A particle in a convex hexagon

The vertices are A(3, 0), B(6, 1), C(8, 2), D(6, 3), E(1, 3) and F(0, 1). Bound the lowest eigenvalue λ of the continuum −∇² with hard walls.

Bounds are rounded outwards (lower ones down, upper ones up), and mean energies are rounded up. Gaps and errors come from the printed bounds.

Each side has a linear function d that vanishes on it, and a point's distance from it is d/|∇d|.

side | function | length | value at (3, 3/2) | length/distance
AB | d₁ = 3y + 3 − x | √10 | 9/2 | 20/9
BC | d₂ = 2y + 4 − x | √5 | 4 | 5/4
CD | d₃ = 12 − x − 2y | √5 | 6 | 5/6
DE | d₄ = 3 − y | 5 | 3/2 | 10/3
EF | d₅ = 2x + 1 − y | √5 | 11/2 | 10/11
FA | d₆ = x + 3y − 3 | √10 | 9/2 | 20/9

The area is S = 16, the perimeter P = 18.033, and the last column adds up to Q = 10.770. As d₁ + 6d₄ + d₆ = 18, the inradius is R ≤ 18/(√10 + 6 + √10) ≤ 1.461. With j = 2.4048255… the first zero of J₀, the classical inequalities for convex regions give:

name | inequality | bound
Hersch | λ ≥ (π/2R)² | 1.155
Makai | λ ≥ (πP/4S)² | 0.7835
Faber–Krahn | λ ≥ πj²/S | 1.135
Pólya–Szegő | λ ≤ j²Q/2S | 1.947
Pólya | λ ≤ (πP/2S)² | 3.135

Next, |∇ψ|² = (3/35)(∂xψ + 3∂yψ)² + (5/28)(2∂xψ − ∂yψ)² + (1/20)(2∂xψ + ∂yψ)². The longest chords in these directions are 1×(1, 3) (between A and (4, 3)), (11/5)×(2, −1) (between E and (27/5, 4/5)) and (12/5)×(2, 1) (between D and (6/5, 3/5)). On a chord t×v, the squared derivative along v costs at least π²/t², so λ ≥ π²(3/35 + 125/3388 + 5/576) ≥ 1.295.

Barta's bound is the infimum of −∇²φ/φ for a positive φ. With φ = d₁^0.6 d₂^0.4 d₃^0.2 d₄^0.8 d₅^0.5 d₆^0.4 that ratio is

2.4/d₁² + 1.2/d₂² + 0.8/d₃² + 0.16/d₄² + 1.25/d₅² + 2.4/d₆² − 3.36/(d₁d₂) + 1.2/(d₁d₃) + 2.88/(d₁d₄) + 3/(d₁d₅) − 3.84/(d₁d₆) + 0.48/(d₂d₃) + 1.28/(d₂d₄) + 1.6/(d₂d₅) − 1.6/(d₂d₆) − 0.64/(d₃d₄) + 1.12/(d₃d₆) − 0.8/(d₄d₅) + 1.92/(d₄d₆) + 0.4/(d₅d₆).

Exact Bernstein coefficients on 11 triangles show it to be at least 1.04. At (2.9, 1.4), where d = (4.3, 3.9, 6.3, 1.6, 5.4, 4.1), it is 1.050. This bound is below Hersch's.

Crouzeix–Raviart elements prove λ₂ ≥ 2.68, so Temple's bound is mean − variance/(2.68 − mean). The trial states are d₁d₂d₃d₄d₅d₆ times a polynomial. The mean energy and variance below belong to the polynomial that is best for Temple, and Rayleigh's upper bound has its own.

degree | terms | mean | variance | Temple | Rayleigh | gap/Rayleigh | time
0 | 1 | 1.916 | 1.72 | no bound | 1.916 | – | 5 ms
1 | 3 | 1.930 | 1.3146 | 0.177 | 1.826 | 90% | 6 ms
2 | 6 | 1.845 | 1.0485 | 0.589 | 1.743 | 66% | 8 ms
4 | 15 | 1.876 | 0.704 | 1.000 | 1.694 | 41% | 10 ms
6 | 28 | 1.849 | 0.523 | 1.219 | 1.684 | 28% | 30 ms
8 | 45 | 1.809 | 0.387 | 1.364 | 1.6803 | 19% | 40 ms

Lehmann–Goerisch with 821 quintic finite-element functions gives 1.678171 ≤ λ ≤ 1.678174. Measured from the latter, Temple's error at degree 8 is about 150 times Rayleigh's. At B, with 171.9°, ψ grows as r^1.05, but these polynomials as r².